An electron in a fourfold-symmetric island with 9 facets

In nm, the crystal is cut out by z ≥ 0, x + y ≤ 3 and x + z ≤ 5, with their images under x → −x, y → −y and x ↔ y. Bound the lowest eigenvalue λ of the continuum −∇² with hard walls, and the confinement energy 38.1λ/m meV for an effective mass of m = 0.04 electron masses.

Bounds are rounded outwards (lower ones down, upper ones up). Gaps, percentages and energies in meV come from the printed bounds.

facet | copies | corners | area | distance from (0, 0, 2) | copies×area/distance
z = 0 | 1 | (0, −3, 0), (3, 0, 0), (0, 3, 0), (−3, 0, 0) | 18 | 2 | 9
x + y = 3 | 4 | (3, 0, 0), (0, 3, 0), (0, 3, 2), (3/2, 3/2, 7/2), (3, 0, 2) | 33√2/4 | 3√2/2 | 22
x + z = 5 | 4 | (3, 0, 2), (3/2, 3/2, 7/2), (0, 0, 5), (3/2, −3/2, 7/2) | 9√2/2 | 3√2/2 | 12

The volume is 12 + 33 + 18 = 63, and a ball of that volume has a lower level (Faber–Krahn), so λ ≥ 1.619. A trial state that is constant on scaled copies of the surface gives λ ≤ π²Σ(area/distance)/(3×volume) ≈ π²×43.000/(3×63.000), at most 2.246.

The section at height z has the area S = 18 for 0 ≤ z ≤ 2, 2 + 16z − 4z² for 2 ≤ z ≤ 7/2 and 100 − 40z + 4z² for 7/2 ≤ z ≤ 5. By Faber–Krahn in the plane it costs at least V = (2.4048255…)²π/S, so the lowest level of −f″ + Vf is a lower bound. With each slab's least V, integrate −f″ + Vf = 1.6f downwards from f(5) = 0:

down to z | largest S | V ≥ | −f′/f
4.75 | 0.2500 | 72.6 | 8.68
4.5 | 1.000 | 18.1 | 4.47
4.25 | 2.250 | 8.07 | 2.97
4 | 4.000 | 4.54 | 2.15
3.75 | 6.250 | 2.90 | 1.62
3.5 | 9.000 | 2.01 | 1.23
3.25 | 11.75 | 1.54 | 0.928
3 | 14.00 | 1.29 | 0.689
2.75 | 15.75 | 1.15 | 0.490
2.5 | 17.00 | 1.06 | 0.315
2.25 | 17.75 | 1.02 | 0.156
2 | 18.00 | 1.00 | 0.0036
1.75 | 18.00 | 1.00 | −0.148
1.5 | 18.00 | 1.00 | −0.312
1.25 | 18.00 | 1.00 | −0.503
1 | 18.00 | 1.00 | −0.751
0.75 | 18.00 | 1.00 | −1.12
0.5 | 18.00 | 1.00 | −1.77
0.25 | 18.00 | 1.00 | −3.47
0 | 18.00 | 1.00 | −30

With no node, λ ≥ 1.6. Among states even under x → −x and y → −y, Liu's Crouzeix–Raviart bound (7224 faces) puts the first two levels above 1.65 and 3.15. Given the second, Lehmann–Goerisch turns each Ritz upper bound into a lower one, here with polynomials on 38 tetrahedra:

degree | functions | lower | upper | gap/upper | time
2 | 57 | 1.760 | 1.824 | 3.5% | 10 ms
3 | 185 | 1.7944 | 1.7968 | 0.13% | 20 ms
4 | 430 | 1.79561 | 1.79590 | 0.016% | 40 ms
6 | 1423 | 1.795776 | 1.795804 | 0.0016% | 0.2 s

With 1.795776 ≤ λ ≤ 1.795804, the energy is 1710.47 to 1710.51 meV, of which Faber–Krahn proves 90% and the slices 89%. The lowest level that is odd under x → −x lies in [3.5553, 3.5578], by the same method, so it is 1675.9 to 1678.4 meV higher.